The magnetization curve of a spin-½ Heisenberg strip with two sites, one pentagon and one hexagon per cell

Each cell n ∈ ℤ has spins aₙ and bₙ of length ½ (ħ = 1), and

H = H₀ − h Sᶻ_total, with H₀ = Σₙ [0.5 (aₙ·bₙ + bₙ·aₙ₊₁) + aₙ·aₙ₊₂].

Bound M, the ground state's Sᶻ per cell, for h ≥ 0.

Bounds on energies, M and h are rounded outwards (lower ones down, upper ones up). Widths come from the printed bounds.

Let e(h) be the ground-state energy per cell. At h = 2.4, the translates of

K = 0.3 a₁·b₁ + 0.2 a₂·b₂ + 0.2 b₁·a₂ + 0.3 b₂·a₃ + a₁·a₃ − 1.1 aᶻ₁ − 0.2 aᶻ₂ − 1.1 aᶻ₃ − 1.2 bᶻ₁ − 1.2 bᶻ₂

add up to H. The lowest sectors of K begin at −0.740 for total Sᶻ = −½ (10 states), −1.986 for ½ (10), −1.972 for 3/2 (5) and −1.9 for 5/2 (1). So e(2.4) ≥ −1.986.

Below, L ≤ e comes in the same way from clusters of up to nine spins, with the best added operator that cancels between translates. These are separate certificates, which are not printed, and L(2.4) = −1.953 improves on the bound from K. A matrix-product state with ⟨H₀⟩ ≤ ε and magnetization m (both rounded safely) gives e ≤ U = ε − hm, rounded up. Reversing all spins shows that M ≥ 0 for h > 0. A ground state at h is a trial state at h′, so (h′ − h)M ≤ U(h) − L(h′), and the best h′ on each side gives the last column. A cluster certificate proves M = 1 for h > 2.562.

h | ε | m | U | L | proved M
0 | −0.6225 | 0 | −0.6225 | −0.679 | within ±0.37
0.2 | −0.5956 | 0.2406 | −0.6437 | −0.697 | 0 to 0.52
0.4 | −0.5546 | 0.3876 | −0.7096 | −0.77 | 0.07 to 0.58
0.6 | −0.5206 | 0.4567 | −0.7946 | −0.856 | 0.24 to 0.63
0.8 | −0.4906 | 0.5 | −0.8906 | −0.951 | 0.32 to 0.67
1 | −0.4603 | 0.5338 | −0.9941 | −1.056 | 0.37 to 0.69
1.2 | −0.4255 | 0.5654 | −1.1039 | −1.169 | 0.41 to 0.71
1.4 | −0.3838 | 0.5974 | −1.2201 | −1.291 | 0.45 to 0.74
1.6 | −0.333 | 0.6313 | −1.343 | −1.422 | 0.49 to 0.76
1.8 | −0.2696 | 0.6685 | −1.4729 | −1.555 | 0.52 to 0.79
2 | −0.1884 | 0.7112 | −1.6108 | −1.688 | 0.55 to 0.82
2.2 | −0.0784 | 0.7635 | −1.7581 | −1.82 | 0.58 to 0.86
2.4 | 0.0911 | 0.837 | −1.9177 | −1.953 | 0.62 to 0.92
2.6 | 0.5 | 1 | −2.1 | −2.1 | 1

The trial magnetization rises at every step of this grid until it saturates.

At h = 1.2, the rows 0.4 and 2.4 give (−0.77 + 1.1039)/0.8 ≤ M ≤ (−1.1039 + 1.953)/1.2. That interval depends on the cluster (a run of sites in the order a₁, b₁, a₂, …) as follows. The row a₁…a₃ beats the −1.986 of K on the same cluster, because K has only simple weights and no other added operator.

best of up to three clusters of each length, by the sum of both L | L(0.4) | L(2.4) | M(1.2) | width, as a part of saturation | time
a₁…a₃ | −1 | −1.978 | 0.12 to 0.73 | 61% | 0.09 s
a₁…b₃ | −0.989 | −1.978 | 0.14 to 0.73 | 59% | 0.1 s
b₁…b₄ | −0.978 | −1.978 | 0.15 to 0.73 | 58% | 0.2 s
a₁…b₄ | −0.978 | −1.978 | 0.15 to 0.73 | 58% | 0.4 s
first table (up to 9 spins) | −0.77 | −1.953 | 0.41 to 0.71 | 30% | 4 s

The rounded table can't prove an exactly flat plateau, but it limits how wide one can be. A state of magnetization M has ⟨H₀⟩ ≥ L + hM for every row of the first table. To be a ground state it must lie at or below every trial energy, which is possible only between the fields listed here for chosen values of M.

M | ⟨H₀⟩ ≥ | lowest h | highest h
0 | −0.679 | 0 | (−0.5546 + 0.679)/0.3876 ≤ 0.33
1/2 | −0.551 | (−0.551 + 0.5956)/(0.5 − 0.2406) ≥ 0.17 | (−0.333 + 0.551)/(0.6313 − 0.5) ≤ 1.67